Order of two Bloch levels at k = (0, 0, 1) in a body-centred tetragonal lattice with space group I4/mcm

A particle in the infinite continuum has H = −∇² + V, with

V = 2 C₁ − 2.5 C₂
C₁ = cos x cos y
C₂ = sin 2x sin y cos z − sin x sin 2y cos z

The coordinates are the phases bᵢ·r of the conventional cell's reciprocal basis, so ∇² = ∂x² + ∂y² + 0.75∂z², with energies in units of ħ²b₁²/2m. Reciprocal vectors G = (h, j, l) have integer entries with h + j + l even, and |G|² = h² + j² + 0.75l².

At Bloch vector k = (0, 0, 1), sector A is even under (x, y, z) → (x, y, −z), and odd under (−x, y, z + π) and (−y, −x, z + π). Sector B is even under (x, −y, −z + π), and odd under (−x, y, z + π) and (−y, −x, z + π). Bound their lowest levels, E_A and E_B, and Δ = E_B − E_A.

Bounds are rounded outwards (lower ones down, upper ones up). Percentages, and bounds on Δ for this V, come from the printed numbers.

Term by term V ≥ −(2×1 + 2.5×2) = −7, and subdividing the cell proves V ≥ v = −4.6.

Sector A has symmetrized waves of kinetic energy 0.75, 2.75, 4.75, …, of which eight are needed.

function | kinetic energy t | mean square
f₁ = cos z | 0.75 | 1/2
f₂ = cos x cos y cos z | 2.75 | 1/8
f₃ = cos 2x cos z + cos 2y cos z | 4.75 | 1/2
f₄ = sin 2x sin y − sin x sin 2y | 5 | 1/2
f₅ = sin 2x sin y cos 2z − sin x sin 2y cos 2z | 8 | 1/4
f₆ = cos 2x cos 2y cos z | 8.75 | 1/8
f₇ = sin 3x sin 2y − sin 2x sin 3y | 13 | 1/2
f₈ = sin 3x sin 2y cos 2z − sin 2x sin 3y cos 2z | 16 | 1/4

C₁f₁ = f₂
C₂f₁ = (1/2) f₄ + (1/2) f₅
Vf₁ = 2 f₂ − 1.25 f₄ − 1.25 f₅
C₁f₂ = (1/4) f₁ + (1/4) f₃ + (1/4) f₆
C₂f₂ = −(1/8) f₄ − (1/8) f₅ + (1/8) f₇ + (1/8) f₈
Vf₂ = 0.5 f₁ + 0.5 f₃ + 0.3125 f₄ + 0.3125 f₅ + 0.5 f₆ − 0.3125 f₇ − 0.3125 f₈

So f₁ has energy θ = 0.75, and squared couplings (after normalization) w₂ = 2²/4 = 1, w₄ = 1.25² = 1.5625 and w₅ = 1.25²/2 = 0.78125. Orthogonal to f₁ and f₂, H ≥ t + v ≥ 4.75 − 4.6 = 0.15. So E = −1.24 is a lower bound if the Schur complement of H − E on f₁ and f₂ is nonnegative. Each other function lowers that by at most the product of its couplings over t + v − E, which leaves 1/2 × [[a, b], [b, c]], with
a = 1.99 − 1.5625/1.64 − 0.78125/4.64 ≥ 0.868
c = 0.9975 − 0.25/1.39 − (25/256)/1.64 − (25/512)/4.64 − 0.0625/5.39 − (25/256)/9.64 − (25/512)/12.64 ≥ 0.721
|b| = |0.5 + 0.390625/1.64 + 0.1953125/4.64| ≤ 0.781
As a > 0 and ac ≥ b², E_A ≥ −1.24. From above, f₁ + u f₂ has energy (0.75 + u + 0.6875 u²)/(1 + 0.25 u²), and u = −0.83 gives E_A ≤ 0.34.

Sector B starts at t = 0.75, 2.75, 4.75, …, of which six are needed.

function | t | mean square
g₁ = sin z | 0.75 | 1/2
g₂ = cos x cos y sin z | 2.75 | 1/8
g₃ = cos 2x sin z + cos 2y sin z | 4.75 | 1/2
g₄ = sin 2x sin y sin 2z − sin x sin 2y sin 2z | 8 | 1/4
g₅ = cos 2x cos 2y sin z | 8.75 | 1/8
g₆ = sin 3x sin 2y sin 2z − sin 2x sin 3y sin 2z | 16 | 1/4

C₁g₁ = g₂
C₂g₁ = (1/2) g₄
Vg₁ = 2 g₂ − 1.25 g₄
C₁g₂ = (1/4) g₁ + (1/4) g₃ + (1/4) g₅
C₂g₂ = −(1/8) g₄ + (1/8) g₆
Vg₂ = 0.5 g₁ + 0.5 g₃ + 0.3125 g₄ + 0.5 g₅ − 0.3125 g₆

Here θ = 0.75, and w₂ = 2²/4 = 1 and w₄ = 1.25²/2 = 0.78125. Keeping g₁ and g₂, with E = −0.42 below 4.75 − 4.6:
a = 1.17 − 0.78125/3.82 ≥ 0.965
c = 0.7925 − 0.25/0.57 − (25/512)/3.82 − 0.0625/4.57 − (25/512)/11.82 ≥ 0.323
|b| = |0.5 + 0.1953125/3.82| ≤ 0.552
As a > 0 and ac ≥ b², E_B ≥ −0.42. From above, g₁ + u g₂ has energy (0.75 + u + 0.6875 u²)/(1 + 0.25 u²), and u = −0.83 gives E_B ≤ 0.34.

So far −0.76 ≤ Δ ≤ 1.58, which leaves the order open. Now let P project on a sector's n functions of least kinetic energy, listed above or not. Ritz's upper bound ignores the rest. Schur's lower bound keeps the couplings to them, but lowers V to −4.6 among them. Aronszajn's lowers W = V + 4.6 ≥ 0 to WP(PWP)⁻¹PW, and also bounds the second level, which Temple's inequality needs.

sector | n | Ritz (upper) | Schur | Aronszajn | Temple | (upper − best lower)/splitting | time
A | 1 | 0.75 | −2.29 | −2.02 | no bound | 670% | 5 ms
A | 3 | 0.31 | −1.16 | −0.86 | −2.00 | 283% | 4 ms
A | 8 | −0.214 | −0.265 | −0.260 | −0.382 | 11% | 4 ms
A | 19 | −0.2485 | −0.2505 | −0.2504 | −0.2605 | 0.46% | 5 ms
A | 43 | −0.250022 | −0.250044 | −0.250044 | −0.250285 | 0.0053% | 8 ms
A | 96 | −0.25004132 | −0.25004133 | −0.25004133 | −0.25004150 | 2.4×10⁻⁶% | 21 ms
B | 1 | 0.75 | −2.21 | −2.00 | no bound | 665% | 4 ms
B | 3 | 0.31 | 0.01 | 0.03 | −0.24 | 68% | 4 ms
B | 7 | 0.1707 | 0.1611 | 0.1614 | 0.1267 | 2.2% | 4 ms
B | 16 | 0.16411 | 0.16341 | 0.16343 | 0.15899 | 0.16% | 5 ms
B | 38 | 0.1635546 | 0.1635485 | 0.1635486 | 0.1634701 | 0.0015% | 8 ms

Hence 0.41358992 ≤ Δ ≤ 0.41359593, and A is lower. Among all the levels at this k (uncertified), E_A is band 2 and E_B is band 3.

First-order perturbation theory gives Δ = 0, missing the splitting. Second order gives 0.75 − 1/2 − 1.5625/4.25 − 0.78125/7.25 ≈ −0.2254 for A, which is provably too high, by about 6.0% of |Δ|. For B it gives 0.75 − 1/2 − 0.78125/7.25 ≈ 0.1422, which is provably too low, by about 5.2% of |Δ|.

By Hellmann–Feynman, ⟨C⟩ is a level's slope in that term's amplitude. Every term has mean 0 in f₁ and g₁. The means in the converged states are uncertified, and the last column is proved.

term | mean in state A | in state B | Δ without the term
C₁ | −0.38 | −0.41 | [0.371, 0.372]
C₂ | 0.42 | 0.11 | [−0.000001, 0.000001]